The order of the levels of a one-electron model of Cr⁺

In the continuum in three dimensions, H = −½∇² + V(r) in atomic units, with V(r) = −(2 + 22/(1 + 2.7(e^(1.4r) − 1)))/r. The parameters are round model values. A level's label starts with its number of radial nodes plus ℓ + 1. In what order do the bound levels come, as 23 spin-½ particles fill them, and how short a proof does each step have?

Bounds are rounded outwards (lower ones down, upper ones up), and each staircase's heights away from the curve that it bounds, sometimes with an extra margin. Gaps between levels come from the printed numbers.

At a fixed energy ε, w = √r times the radial function obeys w″ = Qw in the variable ln r, with Q = (ℓ + ½)² + 2r²(V − ε). By Sturm's theorem its zeros count the sector's levels below ε, and raising Q can only remove zeros. So a staircase above Q can prove that one level is below ε, and a staircase below Q that the next is above. The table lists consecutive levels from a validated integration, with the running number of states. It then gives the gap to the next level, between the middles of their intervals and relative to the lower one's binding energy, a separating ε, and the fewest steps found for the two staircases, with at most 60 each and round radii.

level | E between | states | gap | ε | steps
1s | −217.9 and −217.8 | 2 | 88% | −83 | 5 + 4
2s | −25.13 and −25.12 | 4 | 13% | – | none found
2p | −21.76 and −21.75 | 10 | 85% | −9 | 5 + 8
3s | −3.352 and −3.351 | 12 | 30% | −2.7 | 45 + 44
3p | −2.362 and −2.361 | 18 | 69% | −1.2 | 11 + 6
3d | −0.7264 and −0.7263 | 28 | 20% | – | none found
4s | −0.5811 and −0.5810 | 30 | 30% | −0.49 | 41 + 21
4p | −0.4067 and −0.4066 | 36 | 42% | −0.32 | 16 + 14
5s | −0.2348 and −0.2347 | 38 | – | – | –
In this model the 23 particles leave five places free in 3d.

Two of these pairs of staircases are written out below. On a step of height ±k², let a be k times its length in ln r. Then y = w′/w becomes k(y + k tanh a)/(k + y tanh a) for +k², and k(y − k tan a)/(k + y tan a) for −k². A finite first step starts w at y = k, and the last step adds a zero if it's entered with y < −k. A wall is an infinitely high step, which starts w at zero or ends the count. Each row gives the radius where a step ends, its height (proved in interval arithmetic), a, the new y and the zeros so far. The proof itself uses unrounded a and y.

For 3p < −1.2, Q = 2.25 − 4r + 2.4r² − 440r/(27e^(1.4r) − 17), and a staircase above Q must give at least two zeros:
r | height | a | y | zeros
0.05 | 2.26 | – | 1.503 | 0
0.088 | 0.22 | 0.2652 | 0.8877 | 0
0.13 | −0.94 | 0.3783 | 0.3683 | 0
0.185 | −1.94 | 0.4914 | −0.3304 | 0
0.31 | −2.93 | 0.8836 | −3.160 | 0
0.95 | −4.28 | 2.317 | −0.3473 | 1
1.2 | −3.22 | 0.4192 | −1.255 | 1
1.55 | −1.29 | 0.2907 | −2.383 | 1
2.1 | 2.57 | 0.4868 | −5.047 | 1
3.6 | 18.58 | 2.323 | 5.507 | 2
∞ | wall | – | – | 2

For 3d > −1.2, Q = 6.25 − 4r + 2.4r² − 440r/(27e^(1.4r) − 17), and a staircase below Q must give no zeros:
r | height | a | y | zeros
0.19 | 0.99 | – | 0.9950 | 0
0.31 | −0.29 | 0.2636 | 0.5669 | 0
1.05 | −1.09 | 1.274 | −1.025 | 0
1.6 | 0.09 | 0.1264 | −1.731 | 0
7 | 3.01 | 2.561 | −1.139 | 0
∞ | 95.84 | – | k ≈ 9.790 | 0

For 4p < −0.32, Q = 2.25 − 4r + 0.64r² − 440r/(27e^(1.4r) − 17), and a staircase above Q must give at least three zeros:
r | height | a | y | zeros
0.04 | 2.26 | – | 1.503 | 0
0.067 | 0.57 | 0.3894 | 1.026 | 0
0.093 | −0.34 | 0.1912 | 0.6810 | 0
0.12 | −1.09 | 0.2661 | 0.3366 | 0
0.155 | −1.75 | 0.3386 | −0.1186 | 0
0.2 | −2.47 | 0.4006 | −0.8101 | 0
0.44 | −3.22 | 1.415 | 6.532 | 1
0.61 | −5.25 | 0.7485 | 1.207 | 1
1.25 | −5.72 | 1.716 | −7.160 | 1
2.95 | −4.76 | 1.873 | −0.01483 | 2
3.7 | −4.12 | 0.4598 | −1.024 | 2
4.4 | −3.11 | 0.3056 | −1.934 | 2
5.3 | −1.02 | 0.1880 | −3.344 | 2
6.5 | 3.28 | 0.3696 | −7.794 | 2
10 | 26.26 | 2.208 | 5.761 | 3
∞ | wall | – | – | 3

For 5s > −0.32, Q = 0.25 − 4r + 0.64r² − 440r/(27e^(1.4r) − 17), and a staircase below Q must give at most four zeros:
r | height | a | y | zeros
0.0027 | 0.12 | – | 0.3464 | 0
0.0066 | −0.06 | 0.2189 | 0.2220 | 0
0.011 | −0.26 | 0.2605 | 0.07718 | 0
0.0165 | −0.5 | 0.2867 | −0.1272 | 0
0.024 | −0.82 | 0.3393 | −0.4701 | 0
0.034 | −1.21 | 0.3831 | −1.104 | 0
0.052 | −1.86 | 0.5795 | −4.243 | 0
0.14 | −4.19 | 2.027 | −0.01429 | 1
0.21 | −5.37 | 0.9396 | −3.212 | 1
3.7 | −7.91 | 8.069 | 1.552 | 4
5.1 | −6.13 | 0.7945 | −0.5916 | 4
6.3 | −3.57 | 0.3993 | −1.600 | 4
8.1 | 0.43 | 0.1648 | −2.483 | 4
∞ | 9.83 | – | k ≈ 3.135 | 4